The 5fπ level of OH⁸⁺ at R = 4 bohr

An electron in ℝ³ has H = −½Δ − 8/r_A − 1/r_B in atomic units, with A and B fixed 4 apart. In ξ = (r_A+r_B)/4 and η = (r_B−r_A)/4, 5fπ has axial angular momentum m = 1, one node in ξ and 2 nodes in η. We enclose the 5fπ eigenvalue E.

Bounds are rounded outwards (lower ones down, upper ones up). Gaps and percentages come from the printed numbers, unless stated otherwise.

At R = 0 the level is the 5f state of charge 9, at −81/50. 3pπ, 4dπ and 5fπ never cross, so at large R they end at −32/9 (n = 3 on A), −2 (n = 4 on A) and −32/25 (n = 5 on A), 5fπ with parabolic numbers n₁ = 1, n₂ = 2.

With E = −(1/8)p², 2r_Ar_B(H−E) splits into
X = −∂(ξ²−1)∂ + 1/(ξ²−1) + p²(ξ²−1) − 36ξ on ξ > 1 and Y = −∂(1−η²)∂ + 1/(1−η²) + p²(1−η²) − 28η on |η| < 1.
Let α be X's second eigenvalue, and β Y's third. Both grow with p, and they cancel at the p of 5fπ. So any p and λ with α ≥ λ ≥ −β prove E ≥ −(1/8)p², and the reverse inequalities prove the reverse.

For a lower bound take p = 3.5 and λ = −20.9, and put ν = 36/2p = 36/7 and x = 7(ξ−1). Expand in Laguerre functions, f = √x e^(−x/2) Σ cₖLₖ⁽¹⁾(x), whose squared norms go as the binomials C(k+1,1). X is the diagonal 14(k+1) − ν(ν−1) − 36, plus D†D with D = x d/dx + x/2 − 29/7, minus 3.5/(x+14). D†D is a sum of squares that link neighbouring k. The last term is −1/4 plus more squares, since f²x/(x+14) is the minimum of (f−d)² + xd²/14 over a second series d with coefficients dₖ. Dropping the squares that reach k ≥ 4 can only lower X + 20.9. It leaves a diagonal tail ≥ 33.3 and this form, exact in the proof and rounded here:
−22.66c₀² − 17.31c₁² + 16.03c₂² + 77.38c₃² + (3.643c₀ + 2c₁)² + 2(2.643c₁ + 3c₂)² + 3(1.643c₂ + 4c₃)² + 0.25(c₀ − d₀)² + 0.5(c₁ − d₁)² + 0.75(c₂ − d₂)² + (c₃ − d₃)² + 0.03571(d₀ − d₁)² + 0.1071(d₁ − d₂)² + 0.2143(d₂ − d₃)².
Gaussian elimination, here and below on the exact form, gives the pivots 0.286 (d₀), −9.35 (c₀), 0.638 (d₁), 6.40 (c₁), 1.05 (d₂), 3.33 (c₂), 1.17 (d₃), 9.45 (c₃). Each negative one counts an eigenvalue under λ, and with one negative pivot, α ≥ −20.9.

On series Σ (2l+1)uₗPₗ⁽¹⁾(η) of associated Legendre functions, Y − 20.9 has the form Σ C(l+1,2)[(2l+1)(l²+l−48.9)uₗ² + 28(l+2)(uₗ−uₗ₊₁)² + 12.25(l+2)(l+3)(uₗ−uₗ₊₂)²/(2l+3)]. Dropping the squares that reach l ≥ 11 leaves a tail ≥ 83.1 and this symmetric 10×10 band matrix:
l | diagonal | to l+1 | to l+2 | pivot
1 | −27.3 | −84 | −29.4 | −27.3
2 | −118.5 | −336 | −105 | 140
3 | −99.4 | −840 | −245 | −498
4 | 491.7 | −1680 | −467.7 | 2517
5 | 2538 | −2940 | −791.5 | 2108
6 | 7463 | −4704 | −1235 | 2644
7 | 17349 | −7056 | −1816 | 3933
8 | 35061 | −10080 | −2553 | 10032
9 | 60896 | −13860 | – | 38786
10 | 86984 | – | – | 78368
With 2 negative pivots, β ≥ 20.9 and E ≥ −(1/8)(3.5)² ≥ −1.5313.

For an upper bound keep every square, but set the coefficients with k ≥ 4 or l ≥ 11 to zero, which can only raise α and β. At p = 3.49, λ = −21 and ν = 1800/349, X + 21 gives
−22.73c₀² − 17.55c₁² + 15.56c₂² + 76.59c₃² + (3.658c₀ + 2c₁)² + 2(2.658c₁ + 3c₂)² + 3(1.658c₂ + 4c₃)² + 4(0.6576c₃)² + 0.25(c₀ − d₀)² + 0.5(c₁ − d₁)² + 0.75(c₂ − d₂)² + (c₃ − d₃)² + 0.03582(d₀ − d₁)² + 0.1074(d₁ − d₂)² + 0.2149(d₂ − d₃)² + 0.3582d₃²,
with pivots 0.286 (d₀), −9.32 (c₀), 0.639 (d₁), 6.39 (c₁), 1.05 (d₂), 2.48 (c₂), 1.52 (d₃), −32.1 (c₃), so α < −21. Y − 21 gives Σ C(l+1,2)[(2l+1)(l²+l−49)uₗ² + 28(l+2)(uₗ−uₗ₊₁)² + 12.1801(l+2)(l+3)(uₗ−uₗ₊₂)²/(2l+3)]:
l | diagonal | to l+1 | to l+2 | pivot
1 | −27.77 | −84 | −29.23 | −27.8
2 | −120.6 | −336 | −104.4 | 134
3 | −105.2 | −840 | −243.6 | −533
4 | 479.5 | −1680 | −465.1 | 2400
5 | 2516 | −2940 | −787.0 | 2019
6 | 7426 | −4704 | −1228 | 2346
7 | 17293 | −7056 | −1806 | 1937
8 | 34978 | −10080 | −2539 | −19024
9 | 64246 | −13860 | – | 82668
10 | 109877 | – | – | 108685
With 3 negative pivots, β < 21 and E < −1.5225.

Keeping N Laguerre and L Legendre terms, and tuning p, gives these bounds on E. The spreads are the distances between the two bounds on α, and on β, at the true p.
N | L | α spread | β spread | lower | upper | gap/(−E) | time
0 | 0 | – | – | −6.18 | none | – | 4 ms
3 | 4 | 0.5 | 24 | −2.55 | −1.25 | 85% | 9 ms
3 | 6 | 0.5 | 4 | −1.70 | −1.47 | 15% | 7 ms
3 | 8 | 0.5 | 0.3 | −1.552 | −1.519 | 2.2% | 10 ms
4 | 10 | 0.002 | 0.002 | −1.52830 | −1.52809 | 0.014% | 9 ms
5 | 12 | 2×10⁻⁶ | 7×10⁻⁶ | −1.52813745 | −1.52813706 | 2.6×10⁻⁵% | 9 ms
6 | 14 | 2×10⁻⁸ | 7×10⁻⁹ | −1.5281371136 | −1.5281371125 | 7.2×10⁻⁸% | 9 ms
The first row, with no squares, solves 8p + 18/p − 324/p² = 52.25. With long cuts but one whole group of squares omitted, the bound is −3.30 without 28(1−η) (116% too low), −2.17 without p²(1−η²) (42% too low), −1.85 without D†D (21% too low) and −1.5306 without the differences of the dₖ (0.16% too low).

Uncertified, the eigenfunctions of X and Y for 5fπ have ⟨ξ⟩ = 1.672, ⟨ξ²⟩ = 3.117, ⟨η⟩ = 0.187 and ⟨η²⟩ = 0.256. So ⟨1/r_A⟩ = (1/2)(1.672 + 0.187)/(3.117 − 0.256) = 0.325, ⟨1/r_B⟩ = (1/2)(1.672 − 0.187)/(3.117 − 0.256) = 0.260. Their unrounded values give ⟨−½Δ⟩ = 1.33 and, by the virial theorem, dE/dR = 0.049.

Stretching OH⁸⁺ in 5fπ, cuts that reach a gap of 0.01% before rounding give:
R | p | N | L | E
2 | 1.8 | 5 | 8 | [−1.6382, −1.6380]
4 | 3.5 | 4 | 11 | [−1.5283, −1.5281]
6 | 5.1 | 4 | 12 | [−1.4541, −1.4539]
10 | 8.3 | 4 | 15 | [−1.3854, −1.3853]
15 | 12 | 4 | 18 | [−1.3498, −1.3496]
30 | 24 | 4 | 25 | [−1.3143, −1.3142]
At R = 2 the level is below both its limits, so neither −81/50 nor −32/25 bounds it from below.